Γ₈⊗(e + t₂) Jahn–Teller model: bounds on ⟨N⟩

An electronic quartet is coupled to five degenerate vibrations aᵢ through Hermitian 4×4 matrices with ΓᵢΓₖ + ΓₖΓᵢ = 2δᵢₖ. Their number of quanta, N = Σaᵢ†aᵢ, has no cut-off, and in units of one quantum
H = N + 0.2ΣᵢΓᵢ(aᵢ + aᵢ†).
Enclose ⟨N⟩ in the lowest of the states that H connects to a state with no quanta.

Bounds are rounded outwards (lower ones down, upper ones up), and pivots are rounded down. Widths come from the printed numbers.

With A = ΣΓᵢaᵢ, anticommutation gives AA† + A†A = 2N + 5. So repeated A† generates a chain from N = 0, along which A†A takes the values 0, 5, 2, 7, 4, …. In this chain d(n) = ⟨n|H|n⟩ and β(n) = ⟨n−1|H|n⟩², counting sites from 0.
d(2j) = 2j, β(2j) = 0.04(2j).
d(2j+1) = 2j + 1, β(2j+1) = 0.04(2j+5).
Thus d = 0, 1, 2, 3, 4, 5, 6, 7, … and β = 0, 0.2, 0.08, 0.28, 0.16, 0.36, 0.24, 0.44, ….

The lowest state is a trial state for H + εN, whose lowest level therefore obeys E(ε) ≤ E(0) + ε⟨N⟩. So E(0) is needed from above, and E(±ε) from below. The state ψ = (100, −39, 5, −1) has Σψ² = 11547 and Σdψ² = 1521 + 50 + 3 = 1574, and the links subtract 2(3900√0.2 + 195√0.08 + 5√0.28) ≥ 3603.8, so ⟨H⟩ ≤ (1574 − 3603.8)/11547 ≤ −0.1757. Its own value of N, (1521 + 50 + 3)/11547 ≈ 0.136, is no bound.

For ε = 0.05, d(2j) = 2.1j and d(2j+1) = 2.1j + 1.05. For any weight q > 0, a link can lower the energy by at most qψ(n)² + (β/q)ψ(n−1)², by a completed square. So H ≥ diag R, with R(n) = d(n) − q(n) − β(n+1)/q(n+1) and q(0) = 0. The weights q(2j) = 0.8(2j) and q(2j+1) = 0.4(2j+5) give
R(2j) = 2.1j − 0.8(2j) − 0.1 = 0.5j − 0.1,
R(2j+1) = 2.1j + 1.05 − 0.4(2j+5) − 0.05 = 1.3j − 1.
Beyond site 3, R(n) ≥ R(4) = 0.9 ≥ x = −0.1693, so there the pivots of H − x, eliminated inwards by p(n) = d(n) − x − β(n+1)/p(n+1), are at least q(n). From q(4) = 3.2, rounding down:
p(3): 3.3193 − 0.16/3.2 → 3.2693
p(2): 2.2693 − 0.28/3.2693 → 2.1836
p(1): 1.2193 − 0.08/2.1836 → 1.1826
p(0): 0.1693 − 0.2/1.1826 → 0.0001
All are positive, so E(0.05) ≥ −0.1693.

For ε = −0.05, d(2j) = 1.9j and d(2j+1) = 1.9j + 0.95. The same q gives R(2j) = 0.3j − 0.1 and R(2j+1) = 1.1j − 1.1. Beyond site 3, R(n) ≥ R(4) = 0.5 ≥ x = −0.1832, and from q(4) = 3.2:
p(3): 3.0332 − 0.16/3.2 → 2.9832
p(2): 2.0832 − 0.28/2.9832 → 1.9893
p(1): 1.1332 − 0.08/1.9893 → 1.0929
p(0): 0.1832 − 0.2/1.0929 → 0.0002
So E(−0.05) ≥ −0.1832.

Hence ⟨N⟩ ≥ (−0.1693 + 0.1757)/0.05 = 0.128 and ⟨N⟩ ≤ (−0.1757 + 0.1832)/0.05 = 0.15. With more digits in the energies, and ⟨N⟩ ≈ 0.139 as the scale:
last site kept | ε | lower | upper | width/⟨N⟩
1 | ±0.1 | 0.06 | 0.22 | 1.2
1 | ±0.01 | −0.53 | 0.80 | 9.6
1 | ±0.001 | −6.5 | 6.8 | 96
3 | ±0.1 | 0.129 | 0.150 | 0.15
3 | ±0.01 | 0.1373 | 0.1401 | 0.020
3 | ±0.001 | 0.1351 | 0.1423 | 0.052
5 | ±0.1 | 0.129 | 0.150 | 0.15
5 | ±0.01 | 0.1376 | 0.1397 | 0.015
5 | ±0.001 | 0.13856 | 0.13877 | 0.0015

The curvature −E″(0) ≈ 0.20 adds about 0.20|ε| to the width at small ε, while errors in the energies are divided by |ε|. From the row with last site 5 and ε = ±0.001, 0.13856 ≤ ⟨N⟩ ≤ 0.13877.